Temple and Schur bounds for Cu₄ as a cubane

All 4 sites are Cu²⁺ (s = 1/2). H = Σ J Sᵢ·Sⱼ over 6 bonds (model values, cm⁻¹):
J = 11 on 1–4
J = 10 on 1–2, 1–3
J = −10 on 2–3, 2–4, 3–4
Bound E(S), the lowest energy of total spin S, and find the ground state's spin.

Bounds are rounded outwards (lower ones down, upper ones up), and the squared elements w and the terms of Schur's sum are rounded up. Errors and differences come from the printed numbers.

With S(…) summing spins, H is H₀ = −10 S₂·S₄ − 10 S(2,4)·S₃ + 10 S₁·S(2,3,4) plus V = S₁·S₄. If S(2,4) and S(2,3,4) have spins a and b, H₀ has Kambe's levels ε = −10 b(b+1) + 5 S(S+1) + 7.5. Also S₁·S₄ ≥ −(1/2)×(1/2 + 1) = −0.75.

By Weyl, a sector's nth level is at least its nth ε − 0.75; ρ is this bound for n = 2. Its first Kambe state has ⟨H⟩ = η ≥ E, where each bond of V adds J × projection factors × the dot product of the groups it joins. V's squared elements w to other states follow from 6j symbols, and only nonzero ones are listed. Temple gives E ≥ η − Σw/(ρ − η) if η < ρ. The Schur complement gives E ≥ L if L < ρ and Σ w/(ε − 0.75 − L) ≤ η − L.

S = 1, 3 multiplets: (a, b) = (1, 3/2) at ε = −20, (0, 1/2) at 10, (1, 1/2) at 10.
  η = −20 + 1×(1/3)×(−5/4) = −245/12, between −20.416667 and −20.416666, and ρ = 9.25.
  To (0, 1/2) at 10: w < 0.1667
  To (1, 1/2) at 10: w < 0.05556
  Temple: E ≥ −20.416667 − 0.22226/29.666666 ≥ −20.42416.
  Schur: L = −20.42416 works, as 0.1667/29.67416 + 0.05556/29.67416 ≤ 0.005618 + 0.001873 = 0.007491 ≤ 0.007493.

S = 0, 2 multiplets: (a, b) = (0, 1/2) at ε = 0, (1, 1/2) at 0.
  η = 0 + 0 = 0. The lowest ε is degenerate, so Weyl's E ≥ −0.75 stands.

S = 2, 1 multiplet: (a, b) = (1, 3/2) at ε = 0.
  η = 0 + 1×(1/3)×(3/4) = 0.25, which is E.

Diagonalization certifies −20.423991 ≤ E(1) ≤ −20.423990. Errors from that upper end, relative to η − E ≈ −20.416666 + 20.42399 = 0.007324, with Schur and Ritz keeping the lowest Kambe states exactly:
  Weyl: ≥ −20.75 (4451%)
  Temple: ≥ −20.42416 (2.3%)
  1 state: ≥ −20.42416 (2.3%), ≤ −20.416666 (100%)

So S = 1 is lowest, by between −0.75 + 20.42399 = 19.67399 and 0 + 20.423991 = 20.423991 cm⁻¹.